An undecomino in the magnetic field B = 1.5

· ■ ■ · ■ ■
■ ■ ■ ■ ■ ·
■ ■ · · · ·

These unit squares have the origin at the picture's lower left corner. Bound the lowest eigenvalue λ₁ of the continuum (−i∇ − A)², with curl A = B and hard walls.

Bounds, including that on |A|, are rounded outwards (lower ones down, upper ones up). Percentages come from the printed bounds.

The flux is 1.5×11/2π = 2.63 quanta. Take A = B(0.1x − 0.7y + 1, 0.3x − 0.1y − 0.6).

hull corner | A/B | squared
(6, 2) | (0.2, 1) | 1.04
(6, 3) | (−0.5, 0.9) | 1.06
(1, 3) | (−1, −0.6) | 1.36
(0, 2) | (−0.4, −0.8) | 0.8
(0, 0) | (1, −0.6) | 1.36
(2, 0) | (1.2, 0) | 1.44
(5, 1) | (0.8, 0.8) | 1.28

So |A| ≤ 1.2B, and by the triangle inequality no √λₙ moves faster than 1.2 per unit of B. If the bound so carried for level n exceeds Ritz value n − 1, Lehmann–Goerisch restores tight lower bounds below n. Each step thus spends at least one level. At B = 0, where Lehmann–Goerisch starts the chain from Liu's bound on a higher level, 3.6338 ≤ λ₁ ≤ 3.6344. Each row carries one bound to the next field, checks it against the Ritz value below it, and encloses λ₁ there.

at the old B | new B | carried bound | Ritz | λ₁
λ₁₇ ≥ 28.84 | 0.16 | (√28.84 − 0.192)² ≥ 26.81 | λ₁₆ ≤ 26.59 | 3.635 to 3.637
λ₁₆ ≥ 26.39 | 0.18 | (√26.39 − 0.024)² ≥ 26.14 | λ₁₅ ≤ 25.90 | 3.636 to 3.638
λ₁₅ ≥ 25.74 | 0.29 | (√25.74 − 0.132)² ≥ 24.41 | λ₁₄ ≤ 24.25 | 3.640 to 3.642
λ₁₄ ≥ 24.01 | 0.44 | (√24.01 − 0.18)² ≥ 22.27 | λ₁₃ ≤ 22.02 | 3.650 to 3.652
λ₁₃ ≥ 21.86 | 0.51 | (√21.86 − 0.084)² ≥ 21.08 | λ₁₂ ≤ 20.88 | 3.656 to 3.657
λ₁₂ ≥ 20.68 | 0.6 | (√20.68 − 0.108)² ≥ 19.70 | λ₁₁ ≤ 19.63 | 3.664 to 3.666
λ₁₁ ≥ 19.61 | 0.75 | (√19.61 − 0.18)² ≥ 18.04 | λ₁₀ ≤ 17.92 | 3.682 to 3.684
λ₁₀ ≥ 17.86 | 1 | (√17.86 − 0.3)² ≥ 15.41 | λ₉ ≤ 15.29 | 3.720 to 3.722
λ₉ ≥ 15.23 | 1.02 | (√15.23 − 0.024)² ≥ 15.04 | λ₈ ≤ 14.97 | 3.723 to 3.725
λ₈ ≥ 14.84 | 1.22 | (√14.84 − 0.24)² ≥ 13.04 | λ₇ ≤ 12.98 | 3.762 to 3.764
λ₇ ≥ 12.86 | 1.31 | (√12.86 − 0.108)² ≥ 12.09 | λ₆ ≤ 11.95 | 3.781 to 3.783
λ₆ ≥ 11.87 | 1.43 | (√11.87 − 0.144)² ≥ 10.89 | λ₅ ≤ 10.81 | 3.810 to 3.811
λ₅ ≥ 10.71 | 1.5 | (√10.71 − 0.084)² ≥ 10.16 | λ₄ ≤ 9.457 | 3.82754 to 3.82852

After 13 steps with 1951 quintic functions (7.2 s), 3.82754 ≤ λ₁ ≤ 3.82852, a width of 0.50% of the magnetic shift, which is about 3.82852 − 3.6338 = 0.19472. Also 5.636 ≤ λ₂ ≤ 5.638 and 8.628 ≤ λ₃ ≤ 8.642. The Landau bound λ₁ ≥ B reaches 39% of λ₁, and the diamagnetic bound, which is the field-free 3.6338, reaches 95%. Uncertified, the field-free state has the position covariance C ≈ [0.311, 0.158; 0.158, 0.275], so its shift B² det C/tr C ≈ 0.233 in the best linear gauge is 1.20 times the true one.